3-state Potts model on the bcc lattice, with J₁, J₂, J₃, J₄ and J₆

The infinite bcc lattice consists of the integer points (x, y, z) with all three coordinates even or all odd, with metric R² = x² + y² + z². Each site has one of 3 colours s, and H = Σ J δ(sᵢ, sⱼ), counting each pair once, with couplings labelled by symmetry class.

class | R² | example | pairs per site
1 | 3 | (0,0,0) to (1,1,1) | 4
2 | 4 | (0,0,0) to (2,0,0) | 3
3 | 8 | (0,0,0) to (2,2,0) | 6
4 | 11 | (0,0,0) to (3,1,1) | 12
6 | 16 | (0,0,0) to (4,0,0) | 3

Bound the ground-state energy per site, E₀, for (J₁, J₂, J₃, J₄, J₆) = (10, 3, 6, 9, −2), (20, −5, 9, 11, −6) and (4, 2, 1, 2, 1).

With spatial averages P = ⟨δ(sᵢ, sⱼ)⟩, the energy per site is E = 4J₁P₁ + 3J₂P₂ + 6J₃P₃ + 12J₄P₄ + 3J₆P₆. An inequality that holds in every state of a small cluster can be averaged over all the cluster's symmetry images. That makes it a linear constraint on these moments in any configuration, periodic or not. Below, a, b, c, … are the values on a cluster's sites, in order, and brackets give the classes of their pairs. Each step adds a constraint that the last optimum violates, and minimizes E again. The steps were picked from a wider search, with the final certificate known.

For (10, 3, 6, 9, −2), E = 40P₁ + 9P₂ + 36P₃ + 108P₄ − 6P₆. Term by term, E ≥ −6 at the moments (P₁, P₂, P₃, P₄, P₆) = (0, 0, 0, 0, 1).
On the tetrahedron a (0,0,0), b (2,2,0), c (−1,1,1), d (1,1,3) [ac in class 1; ab, cd in 3; ad, bc, bd in 4], unit weights give ⟨Σ N²⟩ = 4 + 2P₁ + 4P₃ + 6P₄ ≥ 4+1+1, or L₁ = −1 + P₁ + 2P₃ + 3P₄ ≥ 0. Here N is the total weight of the sites of one colour, and 3 integers with a given sum have the least Σ N² when as equal as possible. It was −1 at the last optimum; now linear programming gives E ≥ 12 at (0, 0, 1/2, 0, 1).
On the tetrahedron a (3,1,−1), b (0,0,0), c (0,2,0), d (3,1,1) [ad, bc in 2; ab, ac, bd, cd in 4], unit weights give ⟨Σ N²⟩ = 4 + 4P₂ + 8P₄ ≥ 4+1+1, or L₂ = −1 + 2P₂ + 4P₄ ≥ 0. It was −1; now E ≥ 33/2 at (0, 1/2, 1/2, 0, 1).
On a (1,1,−1), b (0,0,0), c (2,2,0), d (1,−1,1), e (−1,1,1), f (2,0,2), g (0,2,2) [ab, ac, bd, be, df, eg in 1; ad, ae, bc, bf, bg, cf, cg, de, fg in 3; af, ag, cd, ce, dg, ef in 4], unit weights give ⟨Σ N²⟩ = 7 + 12P₁ + 18P₃ + 12P₄ ≥ 9+4+4, or L₃ = −5 + 6P₁ + 9P₃ + 6P₄ ≥ 0. It was −1/2; now E ≥ 37/2 at (0, 1/2, 5/9, 0, 1).
On a (0,0,0), b (2,0,0), c (0,2,0), d (2,2,0), e (−1,1,1), f (1,1,1), g (1,1,3) [ae, af, bf, ce, cf, df in 1; ab, ac, bd, cd, ef, fg in 2; ad, bc, eg in 3; ag, be, bg, cg, de, dg in 4], unit weights give ⟨Σ N²⟩ = 7 + 12P₁ + 12P₂ + 6P₃ + 12P₄ ≥ 9+4+4, or L₄ = −5 + 6P₁ + 6P₂ + 3P₃ + 6P₄ ≥ 0. It was −1/3; now E ≥ 19 at (0, 5/9, 5/9, 0, 1).
On a (1,−1,−1), b (−1,1,−1), c (0,0,0), d (2,0,0), e (0,2,0), f (−1,−1,1), g (1,1,1), k (0,0,2) [ac, ad, bc, be, cf, cg, dg, eg, fk, gk in 1; cd, ce, ck in 2; ab, af, ag, bf, bg, de, dk, ek, fg in 3; ae, ak, bd, bk, df, ef in 4], unit weights give ⟨Σ N²⟩ = 8 + 20P₁ + 6P₂ + 18P₃ + 12P₄ ≥ 9+9+4, or L₅ = −7 + 10P₁ + 3P₂ + 9P₃ + 6P₄ ≥ 0. It was −1/3; now E ≥ 20 at (0, 2/3, 5/9, 0, 1).
On a (2,0,0), b (0,2,0), c (3,1,1), d (1,3,1), e (0,0,2), f (1,1,3), with [ab] for δ(a, b), add these lines, whose means follow the arrows:
  2([ac] + [bd] + [ef]) → 6P₁
  [ab] + [ae] + [be] + [cd] + [cf] + [df] → 6P₃
  2([ad] + [af] + [bc] + [bf] + [ce] + [de]) → 12P₄
Over 3⁶ states the least sum is 4, so L₆ = −2 + 3P₁ + 3P₃ + 6P₄ ≥ 0. It was −1/3; now E ≥ 45/2 at (0, 1/2, 2/3, 0, 1).
On a (0,0,0), b (2,0,0), c (0,2,0), d (3,1,1), e (1,3,1), f (1,1,3), add:
  2([bd] + [ce]) → 4P₁
  [ab] + [ac] → 2P₂
  [bc] + [de] + [df] + [ef] → 4P₃
  2([ad] + [ae] + [af] + [be] + [bf] + [cd] + [cf]) → 14P₄
Over 3⁶ states the least sum is 4, so L₇ = −2 + 2P₁ + P₂ + 2P₃ + 7P₄ ≥ 0. It was −1/6; now E ≥ 24 at (0, 2/3, 2/3, 0, 1).
The certificate is E − 24 = 6L₆ + 9L₇ + 4P₁ + 9P₄ + 6(1 − P₆), in which no term is negative. From above, a search of periodic cells suggests colour 1 at (0,0,0); colour 2 at (0,0,2); otherwise colour 3, with periods (0,2,0), (2,0,2), (2,0,−2) (4-site cell). Per cell 0 of 16, 8 of 12, 16 of 24, 0 of 48 and 12 of 12 pairs are alike, which matches the optimum, so E₀ = 24.
Relative to the ordering energy (a uniformly random configuration’s energy minus this one’s), 187/3 − 24 = 115/3, the gap went 78%, 31%, 20%, 14%, 13%, 10%, 3.9%, 0, and dropping one constraint reopens it to 5.2% (L₆) or 3.9% (L₇). For general couplings the multipliers are 2J₃ − 2J₂ on L₆, 3J₂ on L₇, 4J₁ − 6J₃ on P₁, 12J₄ − 9J₂ − 12J₃ on P₄ and −3J₆ on (1 − P₆). Varying J₃ alone, the proof holds for 3 ≤ J₃ ≤ 20/3.

For (20, −5, 9, 11, −6), E = 80P₁ − 15P₂ + 54P₃ + 132P₄ − 18P₆. With L₁ to L₇, E ≥ 3 at (0, 1, 2/3, 0, 1).
On (0,0,0), (2,0,0), (0,2,0) [ab, ac in 2; bc in 3], weights −1, 1, 1 give ⟨Σ N²⟩ = 3 − 4P₂ + 2P₃ ≥ 1, or L₈ = 1 − 2P₂ + P₃ ≥ 0. It was −1/3; now E ≥ 11/2 at (0, 5/6, 2/3, 0, 1).
The certificate is E − 11/2 = (31/2)L₆ + (15/2)L₈ + (67/2)P₁ + 39P₄ + 18(1 − P₆). Take colour 1 where z ≡ 0 mod 4; colour 2 for 2; otherwise colour 3 (4-site cell). Per cell 0 of 16, 10 of 12, 16 of 24, 0 of 48 and 12 of 12 pairs are alike, which matches the optimum, so E₀ = 11/2.
Relative to the ordering energy, 233/3 − 11/2 = 433/6, the gap went 3.5%, 0, and dropping one constraint reopens it to 4.3% (L₆) or 3.5% (L₈). The simpler choice of colour 1 where x ≡ 0 mod 2; otherwise colour 2 (2-site cell) has moments (0, 1, 1, 0, 1), so the certificate's nonzero term is L₆ = 1, and it lies (31/2)·1 = 31/2 above the lower bound.

For (4, 2, 1, 2, 1), E = 16P₁ + 6P₂ + 6P₃ + 24P₄ + 3P₆. With L₁ to L₈, E ≥ 67/9 at (0, 25/54, 19/27, 1/54, 0).
On a (1,−1,−1), b (0,0,0), c (4,0,0), d (1,1,1) [ab, bd in 1; ad in 3; ac, cd in 4; bc in 6], unit weights give ⟨Σ N²⟩ = 4 + 4P₁ + 2P₃ + 4P₄ + 2P₆ ≥ 4+1+1, or L₉ = −1 + 2P₁ + P₃ + 2P₄ + P₆ ≥ 0. It was −7/27; now E ≥ 74/9 at (0, 25/54, 19/27, 1/54, 7/27).
On a (0,0,0), b (0,2,0), c (−3,1,1), d (−1,1,1), e (1,1,1), f (3,1,1), g (0,0,2), k (0,2,2), add:
  6([ad] + [ae] + [bd] + [be] + [dg] + [dk] + [eg] + [ek]) → 48P₁
  4([ab] + [ag] + [bk] + [gk]) + 2[de] + [cd] + [ef] → 20P₂
  4([ak] + [bg]) → 8P₃
  6([ac] + [af] + [bc] + [bf] + [cg] + [ck] + [fg] + [fk]) → 48P₄
  7([ce] + [df]) → 14P₆
Over 3⁸ states the least sum is 26, so L₁₀ = −13 + 24P₁ + 10P₂ + 4P₃ + 24P₄ + 7P₆ ≥ 0. It was −89/27; now E ≥ 67/7 at (0, 11/21, 4/7, 1/21, 13/21).
On a (0,0,0), b (2,0,0), c (0,2,0), d (2,2,0), e (1,−1,1), f (−1,1,1), g (3,1,1), k (1,3,1), l (1,1,3), add:
  6([ae] + [af] + [be] + [bg] + [cf] + [ck] + [dg] + [dk]) → 48P₁
  4([ab] + [ac] + [bd] + [cd]) → 16P₂
  4([ad] + [bc]) + 3([el] + [fl] + [gl] + [kl]) + 2([ef] + [eg] + [fk] + [gk]) → 28P₃
  8([al] + [bl] + [cl] + [dl]) + 6([ag] + [ak] + [bf] + [bk] + [ce] + [cg] + [de] + [df]) → 80P₄
  3([ek] + [fg]) → 6P₆
Over 3⁹ states the least sum is 34, so L₁₁ = −17 + 24P₁ + 8P₂ + 14P₃ + 40P₄ + 3P₆ ≥ 0. It was −22/21; now E ≥ 420/43 at (0, 1/2, 67/86, 0, 30/43).
On a (0,−2,0), b (−2,0,0), c (0,0,0), d (2,0,0), e (0,2,0), f (−1,−1,1), g (1,−1,1), k (−1,1,1), l (1,1,1), add:
  3([af] + [ag] + [bf] + [bk] + [dg] + [dl] + [ek] + [el]) + 2([cf] + [cg] + [ck] + [cl]) → 32P₁
  2([fg] + [fk] + [gl] + [kl]) + [ac] + [bc] + [cd] + [ce] → 12P₂
  2([fl] + [gk]) + [ab] + [ad] + [be] + [de] → 8P₃
  3([ak] + [al] + [bg] + [bl] + [df] + [dk] + [ef] + [eg]) → 24P₄
  2([ae] + [bd]) → 4P₆
Over 3⁹ states the least sum is 16, so L₁₂ = −4 + 8P₁ + 3P₂ + 2P₃ + 6P₄ + P₆ ≥ 0. It was −21/86; now E ≥ 315/32 at (21/256, 1/2, 11/16, 0, 15/32).
On a (0,0,−2), b (1,1,−1), c (0,−2,0), d (−2,0,0), e (0,0,0), f (2,0,0), g (0,2,0), k (1,−1,1), l (−1,1,1), m (1,1,1), o (0,0,2), add:
  12[em] + 6([ab] + [be] + [ck] + [dl] + [ek] + [el]) + 4([fm] + [gm] + [mo]) + 2([bf] + [bg] + [fk] + [gl] + [ko] + [lo]) → 72P₁
  6([bm] + [km] + [lm]) + 3([ae] + [ce] + [de]) + [ef] + [eg] + [eo] → 30P₂
  3([ac] + [ad] + [bk] + [bl] + [cd] + [kl]) + [af] + [ag] + [cf] + [co] + [dg] + [do] → 24P₃
  12([am] + [cm] + [dm]) + 6([ak] + [al] + [bc] + [bd] + [cl] + [dk]) + 2([bo] + [fl] + [gk]) → 78P₄
  [ao] + [cg] + [df] → 3P₆
Over 3¹¹ states the least sum is 39, so L₁₃ = −13 + 24P₁ + 10P₂ + 8P₃ + 26P₄ + P₆ ≥ 0. It was −1/16; now E ≥ 128/13 at (7/104, 7/13, 9/13, 0, 6/13).
The certificate is E − 128/13 = (7/26)L₁₀ + (4/13)L₁₁ + (2/13)L₁₂ + (1/26)L₁₃ + (43/13)P₄. Take colour 1 where 2x + 2y − z ≡ 0, 1, 2, 11, 12, 13 mod 22; colour 2 for 3, 5, 7, 9, 15, 17, 19, 21; otherwise colour 3 (22-site cell). Per cell 8 of 88, 34 of 66, 80 of 132, 8 of 264 and 30 of 66 pairs are alike, and the moments are (1/11, 17/33, 20/33, 1/33, 5/11), so 128/13 ≤ E₀ ≤ 113/11. The gap, (7/26)·(2/3) + (4/13)·(4/11) + (2/13)·(4/33) + (1/26)·(14/33) + (43/13)·(1/33) = 61/143, comes from L₁₀ = 2/3, L₁₁ = 4/11, L₁₂ = 4/33, L₁₃ = 14/33 and P₄ = 1/33. The search did not close it.
Relative to the ordering energy, 55/3 − 113/11 = 266/33, the gap went 35%, 25%, 8.7%, 6.3%, 5.3%, 5.3%, and dropping one constraint widens it to 11% (L₁₀), 7.9% (L₁₁) or 5.4% (L₁₂). Dropping another loses only 0.030% (L₁₃) of that energy. The simpler choice of colour 1 where 2x + 2y + z ≡ 0, 1, 2 mod 12; colour 2 for 4, 6, 8, 10; otherwise colour 3 (12-site cell) has moments (1/12, 5/9, 23/36, 1/72, 1/2), so the certificate's nonzero terms are L₁₀ = 17/18, L₁₁ = 4/9, L₁₂ = 7/36, L₁₃ = 19/36 and P₄ = 1/72, and it lies (7/26)·(17/18) + (4/13)·(4/9) + (2/13)·(7/36) + (1/26)·(19/36) + (43/13)·(1/72) = 19/39 above the lower bound.

The searches whose results were kept took 4 s.